Shifting the density of three strictly correlated atoms on 5 sites of a simple cubic lattice

A finite lattice model has three atoms, at most one per site. The sites are A (0,0,0), B (1,0,0), C (4,0,0), D (4,1,0), E (4,1,1). The soft-core pair energy 200/(1 + r⁶/8) is rounded to w = 178, 100, 2, 2, 1, 0, 0, 0 at squared distances r² = 1, 2, 9, 10, 11, 16, 17, 18. For 0 ≤ x ≤ 0.95 the mean occupations are ρ = A 0.05 + x, B 0.2, C 0.95, D 1 − x, E 0.8. A plan is a mixture of configurations (lists of occupied sites) with these means, and V(x) is the least mean repulsion of any plan.

The pair energies are
    B C   D   E
A 178 0   0   0
B     2   2   1
C       178 100
D           178

Lower bounds. For a potential u on the sites, let c be the least of repulsion minus summed u over the 10 configurations. Averaging over a plan gives V(x) ≥ c + Σ u_i ρ_i(x), a line of slope u_A − u_D. Each u below is optimal at the stated x, and a configuration that attains c is in brackets.
1. At x = 0, u = (0, 4, 279, 357, 278) has c = 178 − 636 = −458 (ACD) and Σuρ = 845.25 − 357x, so V ≥ 387.25 − 357x.
2. At x = 0.95, u = (77, 80, 78, 78, 0) has c = 180 − 235 = −55 (ABC) and Σuρ = 171.95 − x, so V ≥ 116.95 − x.
3. Lines 1 and 2 cross at x ≈ 0.76, where u = (0, 3, 1, 79, 1) has c = 180 − 82 = 98 (ABD) and Σuρ = 81.35 − 79x, so V ≥ 179.35 − 79x.
4. Lines 1 and 3 cross at x ≈ 0.75, where u = (0, 3, 278, 356, 278) has c = 178 − 634 = −456 (ACD) and Σuρ = 843.1 − 356x, so V ≥ 387.1 − 356x.

Upper bounds. At both ends, and wherever the highest line changes, a plan attains it:
x = 0: 0.75 CDE + 0.15 BCD + 0.05 ACD + 0.05 BDE costs 0.75·456 + 0.15·182 + 0.05·178 + 0.05·181 = 387.25.
Lines 1 and 4, x = 0.15: 0.6 CDE + 0.2 ACD + 0.15 BCE + 0.05 BDE costs 0.6·456 + 0.2·178 + 0.15·103 + 0.05·181 = 333.7.
Lines 4 and 3, x = 207.75/277 = 0.75: 0.6 ACE + 0.2 ACD + 0.15 BCE + 0.05 BDE costs 0.6·100 + 0.2·178 + 0.15·103 + 0.05·181 = 120.1.
Lines 3 and 2, x = 62.4/78 = 0.8: 0.65 ACE + 0.15 ACD + 0.15 BCE + 0.05 ABD costs 0.65·100 + 0.15·178 + 0.15·103 + 0.05·180 = 116.15.
x = 0.95: 0.8 ACE + 0.15 ABC + 0.05 ABD costs 0.8·100 + 0.15·180 + 0.05·180 = 116.
Mixing neighbouring plans attains it in between, so V is exact throughout. Its greatest sag below its end-to-end chord is 53.01, and relative to that the largest gap was 6.0% with 2 lines and 1.1% with 3.

At a kink two potentials are optimal, so their difference stops a combination of counts n from fluctuating:
x | slope | in every optimal plan
0.15 | −357 → −356 | n(AE) = 1
0.75 | −356 → −79 | n(AB) = 1
0.8 | −79 → −1 | n(DE) = 1
For any bias b between −356 and −79, V(x) − bx is least at x = 0.75.